3-state Potts model on the A15 lattice, with J₁, J₂, J₃ and J₅

The infinite A15 lattice has sites (0,0,0), (2,2,2) of type A and (0,2,−1), (2,−1,0), (2,1,0), (0,2,1), (−1,0,2), (1,0,2) of type B, repeated with periods (4,0,0), (0,4,0) and (0,0,4), with metric R² = x² + y² + z². Each site has one of 3 colours s, and H = Σ J δ(sᵢ, sⱼ), counting each pair once, with couplings labelled by symmetry class.

class | R² | example | pairs per site
1 | 4 | (2,−1,0) to (2,1,0), B–B | 3/4
2 | 5 | (0,0,0) to (2,1,0), A–B | 3
3 | 6 | (2,1,0) to (0,2,1), B–B | 3
5 | 13 | (0,0,0) to (2,3,0), A–B | 3

Bound the ground-state energy per site, E₀, for (J₁, J₂, J₃, J₅) = (3, −2, 2, −1), (3, 2, 2, 2) and (20, 16, 5, −5).

With spatial averages P = ⟨δ(sᵢ, sⱼ)⟩, the energy per site is E = (3/4)J₁P₁ + 3J₂P₂ + 3J₃P₃ + 3J₅P₅. An inequality that holds in every state of a small cluster can be averaged over all the cluster's symmetry images. That makes it a linear constraint on these moments in any configuration, periodic or not. Below, a, b, c, … are the values on a cluster's sites, in order, and brackets give the classes of their pairs. Each step adds a constraint that the last optimum violates, and minimizes E again. The steps were picked from a wider search, with the final certificate known.

For (3, −2, 2, −1), E = (9/4)P₁ − 6P₂ + 6P₃ − 3P₅. Term by term, E ≥ −9 at the moments (P₁, P₂, P₃, P₅) = (0, 1, 0, 1).
On the triangle a (0,0,0), b (2,1,0), c (3,0,2) [ab in class 2; bc in 3; ac in 5], weights −1, 1, 1 give ⟨Σ N²⟩ = 3 − 2P₂ + 2P₃ − 2P₅ ≥ 1, or L₁ = 1 − P₂ + P₃ − P₅ ≥ 0. Here N is the total weight of the sites of one colour, and 3 integers with a given sum have the least Σ N² when as equal as possible. It was −1 at the last optimum; now linear programming gives E ≥ −6 at (0, 1, 0, 0).
On the triangle a (2,−1,0), b (0,0,0), c (2,1,0) [ac in 1; ab, bc in 2], weights 1, −1, 1 give ⟨Σ N²⟩ = 3 + 2P₁ − 4P₂ ≥ 1, or L₂ = 1 + P₁ − 2P₂ ≥ 0. It was −1; now E ≥ −9/2 at (0, 1/2, 0, 1/2).
On the tetrahedron a (0,0,0), b (2,1,0), c (2,3,0), d (0,2,1) [bc in 1; ab, ad in 2; bd, cd in 3; ac in 5], weights −1, 1, 1, 1 give ⟨Σ N²⟩ = 4 + 2P₁ − 4P₂ + 4P₃ − 2P₅ ≥ 1+1, or L₃ = 1 + P₁ − 2P₂ + 2P₃ − P₅ ≥ 0. It was −1/2; now E ≥ −15/4 at (1, 1, 0, 0).
On the tetrahedron a (0,0,0), b (2,1,0), c (0,2,1), d (1,0,2) [ab, ac, ad in 2; bc, bd, cd in 3], weights −1, 1, 1, 1 give ⟨Σ N²⟩ = 4 − 6P₂ + 6P₃ ≥ 1+1, or L₄ = 1 − 3P₂ + 3P₃ ≥ 0. It was −2; now E ≥ −13/4 at (1/3, 2/3, 1/3, 2/3).
On a (2,−1,0), b (0,0,0), c (2,1,0), d (1,0,2), e (3,0,2) [ac, de in 1; ab, bc, bd in 2; ad, ae, cd, ce in 3; be in 5], weights 1, −2, 1, 1, 1 give ⟨Σ N²⟩ = 8 + 4P₁ − 12P₂ + 8P₃ − 4P₅ ≥ 1+1, or L₅ = 3 + 2P₁ − 6P₂ + 4P₃ − 2P₅ ≥ 0. It was −1/3, but (1/3, 1/2, 1/6, 2/3) still reaches −13/4.
On a (2,−1,0), b (0,0,0), c (2,1,0), d (1,0,2), e (3,0,2), f (2,2,2), with [ab] for δ(a, b), add these lines, whose means follow the arrows:
  3([ac] + [de]) → 6P₁
  −2([ab] + [bc] + [bd] + [cf] + [df] + [ef]) → −12P₂
  5[ae] + 3([ad] + [ce]) + [cd] → 12P₃
  −4([af] + [be]) → −8P₅
Over 3⁶ states the least sum is −7, so L₆ = 7 + 6P₁ − 12P₂ + 12P₃ − 8P₅ ≥ 0. It was −1/3; now E ≥ −25/8 at (1/6, 1/2, 1/6, 1/2).
The certificate is E + 25/8 = (1/2)L₄ + (3/8)L₆, in which no term is negative. From above, a search of periodic cells suggests colour 1 at (1,0,−2), (−2,−1,0), (2,5,0), (0,2,1), (3,0,2), (0,−2,3); colour 2 at (0,2,−1), (2,−1,0), (4,2,1), (−1,0,2), (1,4,2), (2,1,4); otherwise colour 3, with periods (4,4,4), (4,−4,4), (−4,4,4) (32-site cell). Per cell 4 of 24, 48 of 96, 16 of 96 and 48 of 96 pairs are alike, which matches the optimum, so E₀ = −25/8.
Relative to the ordering energy (a uniformly random configuration’s energy minus this one’s), −1/4 + 25/8 = 23/8, the gap went 204%, 100%, 48%, 22%, 4.3%, 4.3%, 0, and dropping one constraint reopens it to 8.7% (L₄) or 4.3% (L₆). The simpler choice of colour 1 at (2,1,0); colour 2 at (1,0,2); otherwise colour 3, with periods (4,0,0), (0,4,0), (0,0,4) (8-site cell) has moments (1/3, 2/3, 5/12, 2/3), so the certificate's nonzero terms are L₄ = 1/4 and L₆ = 2/3, and it lies (1/2)·(1/4) + (3/8)·(2/3) = 3/8 above the lower bound.

For (3, 2, 2, 2), E = (9/4)P₁ + 6P₂ + 6P₃ + 6P₅. With L₁ to L₆, E ≥ 0 at (0, 0, 0, 0).
On the sites of L₃, unit weights give ⟨Σ N²⟩ = 4 + 2P₁ + 4P₂ + 4P₃ + 2P₅ ≥ 4+1+1, or L₇ = −1 + P₁ + 2P₂ + 2P₃ + P₅ ≥ 0. It was −1; now E ≥ 9/4 at (1, 0, 0, 0).
On the sites of L₄, unit weights give ⟨Σ N²⟩ = 4 + 6P₂ + 6P₃ ≥ 4+1+1, or L₈ = −1 + 3P₂ + 3P₃ ≥ 0. It was −1; now E ≥ 11/4 at (1/3, 0, 1/3, 0).
The certificate is E − 11/4 = (9/4)L₇ + (1/2)L₈ + (15/4)P₅. Take colour 1 at (0,0,0), (2,−2,2), (2,2,2), (0,0,4); colour 2 at (3,0,−2), (0,2,−1), (2,−1,0), (0,2,1), (3,0,2), (2,1,4); otherwise colour 3, with periods (4,0,0), (0,4,4), (0,4,−4) (16-site cell). Per cell 4 of 12, 0 of 48, 16 of 48 and 0 of 48 pairs are alike, which matches the optimum, so E₀ = 11/4.
Relative to the ordering energy, 27/4 − 11/4 = 4, the gap went 69%, 13%, 0, and dropping one constraint reopens it to 19% (L₇) or 13% (L₈). For general couplings the multipliers are 3J₁/4 on L₇, (2J₃ − J₁)/2 on L₈, 3J₂ − 3J₃ on P₂ and (12J₅ − 3J₁)/4 on P₅. Varying J₅ alone, the proof holds for J₅ ≥ 3/4.

For (20, 16, 5, −5), E = 15P₁ + 48P₂ + 15P₃ − 15P₅. With L₁ to L₈, E ≥ −10 at (0, 0, 1/3, 1).
On the tetrahedron a (2,−1,0), b (0,0,0), c (2,1,0), d (1,0,2) [ac in 1; ab, bc, bd in 2; ad, cd in 3], unit weights give ⟨Σ N²⟩ = 4 + 2P₁ + 6P₂ + 4P₃ ≥ 4+1+1, or L₉ = −1 + P₁ + 3P₂ + 2P₃ ≥ 0. It was −1/3; now E ≥ −15/2 at (0, 0, 1/2, 1).
On the tetrahedron a (0,0,0), b (2,3,0), c (4,0,0), d (1,0,2) [da in 2; ab, bc, cd in 5], one of a = b, b = c, c = d, d ≠ a must fail. Their failure rates obey 3(1 − P₅) + (P₂) ≥ 1, or L₁₀ = 2 + P₂ − 3P₅ ≥ 0. It was −1; now E ≥ −5/2 at (0, 0, 1/2, 2/3).
On the tetrahedron a (2,−1,0), b (0,0,0), c (2,1,0), d (3,0,2) [ac in 1; ab, bc in 2; ad, cd in 3; bd in 5], weights 1, 1, 1, −1 give ⟨Σ N²⟩ = 4 + 2P₁ + 4P₂ − 4P₃ − 2P₅ ≥ 1+1, or L₁₁ = 1 + P₁ + 2P₂ − 2P₃ − P₅ ≥ 0. It was −2/3; now E ≥ 0 at (1/3, 0, 1/3, 2/3).
On a (2,−1,0), b (0,0,0), c (2,1,0), d (0,2,1), e (3,0,2) [ac in 1; ab, bc, bd in 2; ae, cd, ce in 3; be in 5; ad, de in a further class 6, with R² = 14], weights 1, 2, 1, 1, −1 give ⟨Σ N²⟩ = 8 + 2P₁ + 12P₂ − 2P₃ − 4P₅ ≥ 4+1+1, or L₁₂ = 1 + P₁ + 6P₂ − P₃ − 2P₅ ≥ 0. It was −1/3; now E ≥ 3/10 at (1/10, 1/10, 3/10, 7/10).
On a (0,2,−1), b (2,−1,0), c (0,0,0), d (2,1,0), e (2,3,0), f (0,2,1), g (−1,0,2), k (1,0,2), l (3,0,2), m (2,2,2), o (0,2,3), add:
  2([af] + [bd] + [de] + [fo] + [gk] + [kl]) → 12P₁
  9([cd] + [cf] + [ck] + [dm] + [fm] + [km]) + 3([ac] + [bc] + [cg] + [em] + [lm] + [mo]) → 72P₂
  4([df] + [dk] + [fk]) + 2([ad] + [bk] + [dl] + [ef] + [fg] + [ko]) → 24P₃
  −7([am] + [bm] + [ce] + [cl] + [co] + [gm]) → −42P₅
  3([ab] + [ag] + [bg] + [el] + [eo] + [lo]) − 3([ak] + [bf] + [dg] + [do] + [ek] + [fl]) → 0, in class 6
Over 3¹¹ states the least sum is −12, so L₁₃ = 2 + 2P₁ + 12P₂ + 4P₃ − 7P₅ ≥ 0. It was −3/10; now E ≥ 39/58 at (0, 4/29, 17/58, 20/29).
On a cluster of 11 sites, optimized weights (not listed), checked on all 3¹¹ states, give L₁₄ = 1 + 13P₁ + 27P₂ + 2P₃ − 8P₅ ≥ 0. It was −6/29; now E ≥ 3/4 at (1/18, 1/9, 11/36, 2/3).
On (0,0,0), (2,3,0), (1,0,2) [ac in 2; ab in 5; bc in 6], weights 1, −1, 1 give ⟨Σ N²⟩ = 3 + 2P₂ − 2P₅ − 2P₆ ≥ 1, or 1 + P₂ − P₅ − P₆ ≥ 0. On a (0,0,0), b (2,1,0), c (0,2,1), d (1,0,2), e (2,2,2) [ab, ac, ad, be, ce, de in 2; bc, bd, cd in 3; ae in a further class 4, with R² = 12], unit weights give ⟨Σ N²⟩ = 5 + 12P₂ + 6P₃ + 2P₄ ≥ 4+4+1, or −2 + 6P₂ + 3P₃ + P₄ ≥ 0. On a (0,2,−1), b (2,−1,0), c (0,0,0), d (−1,0,2), e (2,2,2) [ac, bc, cd in 2; ce in 4; ae, be, de in 5; ab, ad, bd in 6], weights 1, 1, 1, 1, −2 give ⟨Σ N²⟩ = 8 + 6P₂ − 12P₅ − 4P₄ + 6P₆ ≥ 1+1, or 3 + 3P₂ − 6P₅ − 2P₄ + 3P₆ ≥ 0. Adding these three with weights 3, 2 and 1 cancels P₄ and P₆ and leaves L₁₅ = 2 + 18P₂ + 6P₃ − 9P₅ ≥ 0. It was −1/6; now E ≥ 21/26 at (1/78, 11/78, 11/39, 9/13).
The certificate is E − 21/26 = (207/52)L₉ + (23/26)L₁₃ + (37/52)L₁₄ + (9/26)L₁₅. Take colour 1 at (2,−1,−4), (0,0,−4), (2,3,−4), (−3,0,−2), (3,0,−2), (0,−2,−1), (0,2,−1), (0,0,0), (−6,1,0), (2,3,0), (0,−6,1), (0,6,1), (0,10,1), (−5,0,2), (−2,2,2), (1,4,2), (0,2,3), (2,1,4), (2,5,4), (0,8,4), (−1,0,6), (−2,2,6), (2,2,6), (1,4,6); colour 2 at (1,0,−6), (0,2,−5), (−2,1,−4), (0,−2,−3), (−1,0,−2), (2,2,−2), (0,6,−1), (−2,−1,0), (2,−1,0), (−8,0,0), (−4,0,0), (2,5,0), (2,9,0), (−1,0,2), (3,0,2), (2,2,2), (2,6,2), (1,8,2), (0,−2,3), (2,−1,4), (−4,0,4), (0,2,5), (0,6,5), (1,0,6); otherwise colour 3, with periods (4,−4,0), (4,4,−8), (8,4,8) (80-site cell). Per cell 0 of 60, 42 of 240, 74 of 240 and 164 of 240 pairs are alike, and the moments are (0, 7/40, 37/120, 41/60), so 21/26 ≤ E₀ ≤ 111/40. The gap, (207/52)·(17/120) + (23/26)·(11/20) + (37/52)·(7/8) + (9/26)·(17/20) = 1023/520, comes from L₉ = 17/120, L₁₃ = 11/20, L₁₄ = 7/8 and L₁₅ = 17/20. The search did not close it.
Relative to the ordering energy, 21 − 111/40 = 729/40, the gap went 70%, 56%, 29%, 15%, 14%, 12%, 11%, 11%, and dropping one constraint widens it to 15% (L₉) or 12% (L₁₄). Dropping another loses only 0.20% (L₁₃) or 0.32% (L₁₅) of that energy. The simpler choice of colour 1 at (2,2,−6), (3,0,−2), (2,2,−2), (2,−3,0), (6,−1,0), (0,0,0), (−2,3,0), (2,5,0), (4,−2,1), (0,2,1), (4,2,1), (3,0,2), (1,4,2), (0,−2,3), (0,6,3), (0,0,4), (1,0,6), (1,0,10); colour 2 at (1,0,−6), (0,2,−5), (2,−2,−2), (1,0,−2), (3,4,−2), (−2,1,0), (2,1,0), (6,3,0), (0,4,0), (−2,7,0), (0,−2,1), (0,6,1), (2,−2,2), (−1,0,2), (3,4,2), (0,2,3), (0,4,4), (0,2,7); otherwise colour 3, with periods (4,0,4), (4,8,0), (−4,4,8) (56-site cell) has moments (0, 4/21, 1/4, 2/3), so the certificate's nonzero terms are L₉ = 1/14, L₁₃ = 13/21, L₁₄ = 55/42 and L₁₅ = 13/14, and it lies (207/52)·(1/14) + (23/26)·(13/21) + (37/52)·(55/42) + (9/26)·(13/14) = 759/364 above the lower bound.

The searches whose results were kept took 2 s.